Bounds from closed walks for the mass-imbalanced Hubbard model on a chain with four-rings and five sites per cell at n = 1

Spin-½ electrons move on an infinite one-dimensional lattice with sites A, B, C, D and E in each cell. Each cell's bonds, with the far end's cell offset in brackets, are of four types:
  α: A–E, with t↑ = 1, t↓ = 0.8
  β: B–C, C–D, with t↑ = 1, t↓ = 0.8
  γ: A–E(1), E–A(1), with t↑ = 1, t↓ = 0.8
  δ: B–E, D–E, with t↑ = 1.5, t↓ = 1.2
Coordination numbers are 3 for A, 2 for B, C and D, and 5 for E.

  H = Σ_bonds [−t↑ T↑_ij − t↓ T↓_ij] + Σ_sites U d_i,

with T↑_ij = c†_i↑ c_j↑ + h.c., T↓_ij = c†_i↓ c_j↓ + h.c., n_i = n_i↑ + n_i↓ and d_i = n_i↑ n_i↓. Here U = 4. There is n = 1 electron per site, with any magnetization, and e is the ground-state energy per site. What do closed walks prove about e and ⟨d⟩?

Bounds are rounded outwards (lower ones down, upper ones up). Gaps come from the printed bounds, as does the percentage after “at least”, which is rounded down.

The Langer–Mattis bound. The lattice is bipartite, with A, B and D on one side and C and E on the other, so averaging over particle–hole conjugation makes every ⟨n_iσ⟩ = ½. Then b_iσ = (2n_i,−σ − 1)c_iσ has {b, b†} = 1 and ⟨{c, b†}⟩ = 0, so c and b obey Pauli's principle as two orbitals would. Since d = (c†b + b†c)/4 + n_σ/2, H is quadratic in them apart from U/4 per site, and a level ε of the spin-up hopping matrix gives the block [[ε, 5/9], [5/9, 0]] for spin up and 0.8 times that for spin down, with U shared in the ratio of the hoppings. Filling the negative levels gives
  e ≥ 1 − avg √(0.81ε² + 1),
where avg is the mean over that matrix's spectrum. The Fermi sea of the mean hopping in a staggered magnetic field ±Δ has ⟨d_i⟩ = ¼ − m_i², m_i being its staggered shift of ⟨n_i↑⟩. With |U|m² ≥ 2Δm − Δ²/|U|,
  e ≤ 1 + Δ²/4 − avg √(0.81ε² + Δ²).

At wave number k the levels solve ε⁵ − (9.5 + 4 cos k + 2 cos 2k)ε³ + (6 + 8 cos k + 4 cos 2k)ε = 0. Let w count the walks of j steps to each site, weighted by the product of their t. Then Σw², averaged over the start, is M_2j = avg ε^2j.
  From A, by j:
    1: 1 on E(−1), E, E(1). Σw² = 3.
    2: 3 on A; 2 on A(−1), A(1); 1.5 on B(−1), D(−1), B, D, B(1), D(1); 1 on A(−2), A(2). Σw² = 32.5.
    3: 11.5 on E; 10.5 on E(−1), E(1); 3 on E(−2), C(−1), C, C(1), E(2); 1 on E(−3), E(3). Σw² = 399.75.
    4: 32.5 on A; 25 on A(−1), A(1); 20.25 on B, D; 18.75 on 4 sites; 14.5 on A(−2), A(2); 4.5 on 4 sites; 4 on A(−3), A(3); 1.5 on 4 sites; 1 on A(−4), A(4). Σw² = 5077.125.
  From B (and likewise D), by j:
    1: 1.5 on E; 1 on C. Σw² = 3.25.
    2: 3.25 on B, D; 1.5 on A(−1), A, A(1). Σw² = 27.875.
    3: 14.25 on E; 6.5 on C; 3 on E(−1), E(1); 1.5 on E(−2), E(2). Σw² = 267.8125.
    4: 27.875 on B, D; 20.25 on A; 18.75 on A(−1), A(1); 4.5 on A(−2), B(−1), D(−1), B(1), D(1), A(2); 2.25 on B(−2), D(−2), B(2), D(2); 1.5 on A(−3), A(3). Σw² ≈ 2813.5.
    5: 141.375 on E; 57 on E(−1), E(1); 55.75 on C; 31.5 on E(−2), E(2); 9 on C(−1), C(1); 6 on E(−3), E(3); 4.5 on C(−2), C(2); 1.5 on E(−4), E(4). Σw² ≈ 31856.
  From C, by j:
    1: 1 on B, D. Σw² = 2.
    2: 3 on E; 2 on C. Σw² = 13.
    3: 6.5 on B, D; 3 on A(−1), A, A(1). Σw² = 111.5.
    4: 28.5 on E; 13 on C; 6 on E(−1), E(1); 3 on E(−2), E(2). Σw² = 1071.25.
    5: 55.75 on B, D; 40.5 on A; 37.5 on A(−1), A(1); 9 on A(−2), B(−1), D(−1), B(1), D(1), A(2); 4.5 on B(−2), D(−2), B(2), D(2); 3 on A(−3), A(3). Σw² = 11253.875.
    6: 282.75 on E; 114 on E(−1), E(1); 111.5 on C; 63 on E(−2), E(2); 18 on C(−1), C(1); 12 on E(−3), E(3); 9 on C(−2), C(2); 3 on E(−4), E(4). Σw² ≈ 127430.
  From E, by j:
    1: 1.5 on B, D; 1 on A(−1), A, A(1). Σw² = 7.5.
    2: 7.5 on E; 3 on C; 2 on E(−1), E(1); 1 on E(−2), E(2). Σw² = 75.25.
    3: 14.25 on B, D; 11.5 on A; 10.5 on A(−1), A(1); 3 on A(−2), B(−1), D(−1), B(1), D(1), A(2); 1.5 on B(−2), D(−2), B(2), D(2); 1 on A(−3), A(3). Σw² = 823.875.
    4: 75.25 on E; 34 on E(−1), E(1); 28.5 on C; 19 on E(−2), E(2); 6 on C(−1), C(1); 4 on E(−3), E(3); 3 on C(−2), C(2); 1 on E(−4), E(4). Σw² = 9632.8125.
Carried on to j = 6, this gives M_2 = (3 + 2 × 3.25 + 2 + 7.5)/5 = 3.8, M_4 = (32.5 + 2 × 27.875 + 13 + 75.25)/5 = 35.3, M_6 = (399.75 + 2 × 267.8125 + 111.5 + 823.875)/5 = 374.15, M_8 = 4281.625, M_10 ≈ 51786 and M_12 ≈ 651200. Numbers marked ≈ are rounded from exact fractions, which the later steps use.

In x = ε², the square root has negative even derivatives and positive odd ones. So Gauss's quadrature overestimates its mean, and Radau's, with an extra node at x = 0, underestimates it.
  One Gauss node, at M_2: e ≥ 1 − √(0.81 × 3.8 + 1) ≥ −1.0195.
  One Radau node, at M_4/M_2 = 353/38 with weight M_2²/M_4 = 722/1765, and Δ = 1.6: 1 + 0.64 − (1043/1765) × 1.6 − (722/1765)√(0.81 × 353/38 + 2.56) gives e ≤ −0.6045.
More nodes are zeros of the orthogonal polynomials P_(j+1) = εP_j − a_j P_(j−1), with a_j = 3.8, 1043/190, 43920/19817, ≈5.9275, ≈3.2698, ≈1.8664. An equation with ≈ has rounded coefficients, and the nodes solve the exact one. Each sum is of weight × square root, and its bound is certified from unrounded values.
  Gauss, to M_6: 2086x² − 24001x + 17568 = 0 at 0.78561 and 10.72014; 0.69657 × 1.27920 + 0.30343 × 3.11180 ≈ 1.83527, so e ≥ −0.8353.
  Radau, to M_8, Δ = 1.6: 8784x² − 153134x + 557657 = 0 at 5.18191 and 12.25138; 0.51254 × 1.60000 + 0.30724 × 2.59949 + 0.18022 × 3.53322 ≈ 2.25549, so e ≤ −0.6154.
  Gauss, to M_10: x³ − 20.703x² + 101.11x − 27.538 ≈ 0 at 0.28926, 7.21043 and 13.20340; 0.59218 × 1.11099 + 0.29299 × 2.61543 + 0.11483 × 3.41976 ≈ 1.81689, so e ≥ −0.8169.
  Radau, to M_12, Δ = 1.5: x³ − 22.569x² + 133.64x − 146.03 ≈ 0 at 1.40547, 7.73951 and 13.42450; 0.41589 × 1.50000 + 0.20446 × 1.84077 + 0.27863 × 2.91873 + 0.10102 × 3.62268 ≈ 2.17941, so e ≤ −0.6169.
Walks of 16 steps give −0.8158 ≤ e ≤ −0.6170, and of 24 or 32 steps give −0.8151 ≤ e ≤ −0.6170, in <0.1 s. By Radau's rule the lower formula is at most −0.8150.

Anderson's bound instead spreads one cell of H − μN over equivalent terms of an operator h on the sites A0 B0 C0 D0 E0 A1, numbered from 1, and takes its lowest level over all particle numbers. Sites are named by position, so B1 is site B of cell 1. The best weights, at μ = 2, round to
  h = −0.8 T↓_15 − 1.6(T↓_23 + T↓_34)/2 − 1.6 T↓_56 − 2.4(T↓_25 + T↓_45)/2 − T↑_15 − 2(T↑_23 + T↑_34)/2 − 2 T↑_56 − 3(T↑_25 + T↑_45)/2 − 0.22 d_1 + 4.22 d_6 + 8(d_2 + d_4)/2 + 4 d_3 + 4 d_5 + 0.11 n_1 − 2.11 n_6 − 4(n_2 + n_4)/2 − 2 n_3 − 2 n_5.
With 0, 1, 2, … electrons the lowest levels are about 0.00, −5.21, −9.05, −11.59, −13.20, −14.387, −14.388, −14.387, −13.20, −11.59, −9.05, −5.21, 0.00. The proved minimum gives e ≥ [−14.3883 + 2 × 5]/5 ≥ −0.8777.
Below, U varies, and the best bounds' gap is relative to |upper bound|.
U | Langer–Mattis | cluster | upper bound | gap
1 | −1.1312 | −1.3119 | −1.0679 | 5.9%
2 | −1.0033 | −1.1379 | −0.8799 | 14%
4 | −0.8151 | −0.8777 | −0.6170 | 32%
8 | −0.5778 | −0.5732 | −0.3603 | 59%
16 | −0.3486 | −0.3183 | −0.1891 | 68%
The cluster is better at U = 8 and 16. At large U the two formulas tend to −6.156/|U| and −3.078/|U|.

At U = 4, a matrix-product state of bond dimension 100 improves the upper bound to −0.6819, so at least 32% of the gap between the two 32-step bounds lies on the upper side. Thus −0.8151 ≤ e ≤ −0.6819. The lower bound comes from walks of 32 steps, by a separate certificate that is not shown. Since e is concave in U with slope ⟨d⟩, the chord to U = 16 gives ⟨d⟩ ≥ (−0.3183 + 0.6819)/12 ≥ 0.030, and that to U = 1 gives ⟨d⟩ ≤ (−0.6819 + 1.1312)/3 ≤ 0.150. Uncertified, the lower formula's slope is 0.079, and the best trial state has 0.093.